The ground-state spin of Fe₁₀ as a ring of 10 with second-neighbour bonds

All 10 sites are Fe³⁺ (s = 5/2). H = Σ J Sᵢ·Sⱼ over 20 bonds (model values, cm⁻¹):
J = 20 on 1–3, 1–9, 2–4, 2–10, 3–5, 4–6, 5–7, 6–8, 7–9, 8–10
J = 10 on 1–2, 1–10, 2–3, 3–4, 4–5, 5–6, 6–7, 7–8, 8–9, 9–10
Without diagonalizing, which total spin from 0 to 25 has the least energy E(S)? M is the total Sᶻ.

Bounds are rounded outwards (lower ones down, upper ones up). Differences and the percentage come from the printed bounds.

Lieb–Mattis fails on the loop 1–2–3–1, with its 3 antiferromagnetic bonds. A best collinear state turns 2, 3, 6, 9 down and frustrates 1–10, 2–3, 4–5, 5–7, 7–8, 8–10, for an energy −1875 + 2×500 = −875 and |M| = 5. Others tie with it at |M| = 0.

S(A) sums the spins on the sites A, and a ⊗ b → c gives the sizes of two spins and of their sum. In a coupled state Sᵢ acts as gᵢS(A) (projection theorem), with g = 1 at first. Joining A to B adds the energy K times the product S(A)·S(B), where K = Σ J gᵢgⱼ over the bonds between them:
  Align S(1,5) to 5: g = 1/2.
  Align S(4,10) to 5: g = 1/2.
  Align S(6,9) to 5: g = 1/2.
  S(1,5) with S₃, 5 ⊗ 5/2 → 5/2: product (8.75 − 30 − 8.75)/2 = −15, K = 2×20×(1/2) = 20, energy −300; g scales by (30 − 15)/8.75 = 12/7 and −5/7.
  S(1,3,5) with S₈, 5/2 ⊗ 5/2 → 5: product (30 − 8.75 − 8.75)/2 = 6.25, K = 0, energy 0; g scales by 1/2 and 1/2.
  S(1,3,5,8) with S(6,9), 5 ⊗ 5 → 5: product (30 − 30 − 30)/2 = −15, K = 20×(3/7)×(1/2) + 10×(3/7)×(1/2) + 20×(1/2)×(1/2) + 10×(1/2)×(1/2) = 195/14, energy −2925/14; g scales by 1/2 and 1/2.
  S(1,3,5,6,8,9) with S₇, 5 ⊗ 5/2 → 5/2: product (8.75 − 30 − 8.75)/2 = −15, K = 20×(3/14) + 2×10×(1/4) + 20×(1/4) = 100/7, energy −1500/7; g scales by (30 − 15)/8.75 = 12/7 and −5/7.
  S(1,3,5…9) with S₂, 5/2 ⊗ 5/2 → 5: product (30 − 8.75 − 8.75)/2 = 6.25, K = 10×(18/49) + 10×(−15/49) = 30/49, energy 375/98; g scales by 1/2 and 1/2.
  S(1,2,3,5…9) with S(4,10), 5 ⊗ 5 → 0: product (0 − 30 − 30)/2 = −30, K = 2×10×(9/49)×(1/2) + 2×20×(1/2)×(1/2) + 10×(−15/98)×(1/2) + 2×20×(3/14)×(1/2) + 10×(3/14)×(1/2) = 115/7, energy −3450/7.
So min E ≤ −300 − 2925/14 − 1500/7 + 375/98 − 3450/7 = −59400/49, with S = 0. A matrix-product state certifies E(0) ≤ −1401.7. Any sector with a lower bound above that is out.

Split H − 112.5M into solvable pieces and their symmetry images, whose minima add up to a lower bound. M′ is a piece's own M:
  15 S₁·S₃ − 30M′ is least at 5/2 ⊗ 5/2 → 1: 15×(−7.75) − 30×1 = −146.25; likewise S₁·S₉, S₂·S₄, S₂·S₁₀, S₃·S₅, S₄·S₆, S₅·S₇, S₆·S₈, S₇·S₉ and S₈·S₁₀
  2.5 S(1,2,3)² − 17.5M′ is least at spin 5/2: 2.5×8.75 − 17.5×(5/2) = −21.875 [10 images]
Bonds in several pieces get their full J: 2×5 = 10 on 1–2; 15 + 5 = 20 on 1–3 (and bonds equivalent by symmetry). The pieces' fields total 2×30 + 3×17.5 = 112.5 on every site. Subtract the squares' s(s+1) terms, 656.25. The sum is −10×146.25 − 10×21.875 − 656.25 = −2337.5, so at M = S, E(S) ≥ −2337.5 + 112.5S. That reaches −1401.7 at S ≈ 8.32, and excludes S ≥ 9.

A moment bound minimizes ⟨H⟩ requiring only ⟨O†O⟩ ≥ 0 for spin polynomials O of a given degree (at degree 3, scalars and vectors on connected sites), and that S² acts as S(S+1) in the moments used. Optimality adds two facts about a sector's lowest state: ⟨[H, Sᵢ·Sⱼ×Sₖ]⟩ = 0, and ⟨[O, [H, O]]⟩ ≥ 0 for O = Σ c Sᵢ·Sⱼ. Certified bounds on E(S) (costs are for S = 0), with a dash where one wasn't run:
S | multiplets | degree 1 (5 moments, <0.1 s) ≥ | degree 2 (76, 0.1 s) ≥ | + optimality (76, 0.2 s) ≥ | + degree 3 (517, 1 s) ≥ | trial ≤
0 | 70,146 | −1686.2 | −1423.6 | −1417.3 | −1404.5 | −1401.7
1 | 204,050 | −1676.4 | −1414.0 | −1407.4 | −1394.9 | −1389.6
2 | 319,725 | −1656.7 | −1394.2 | – | – | –
3 | 407,925 | −1627.1 | −1364.3 | – | – | –
4 | 463,155 | −1587.7 | −1324.3 | – | – | –
5 | 484,155 | −1538.4 | −1274.1 | – | – | –
6 | 473,670 | −1479.3 | −1213.8 | – | – | –
7 | 437,590 | −1410.3 | −1143.1 | – | – | –
8 | 383,670 | −1331.5 | – | – | – | –
The spins not listed are already excluded.

Degree 1 removes S = 8; degree 2 removes S = 2 to 7; optimality removes none; degree 3 removes S = 1. E(0) is enclosed to 2.8 cm⁻¹ (0.20% of 1401.7). So the ground state has S = 0. The lowest level of another spin lies between −1394.9 + 1401.7 = 6.8 and −1389.6 + 1404.5 = 14.9 cm⁻¹ higher.

Uncertified, symmetrized ⟨Sᵢ·Sⱼ⟩ at S = 0 in the last relaxation (trial state in brackets), for one bond of each symmetry class: −1.95 (−1.96) on 1–2, −6.05 (−6.03) on 1–3.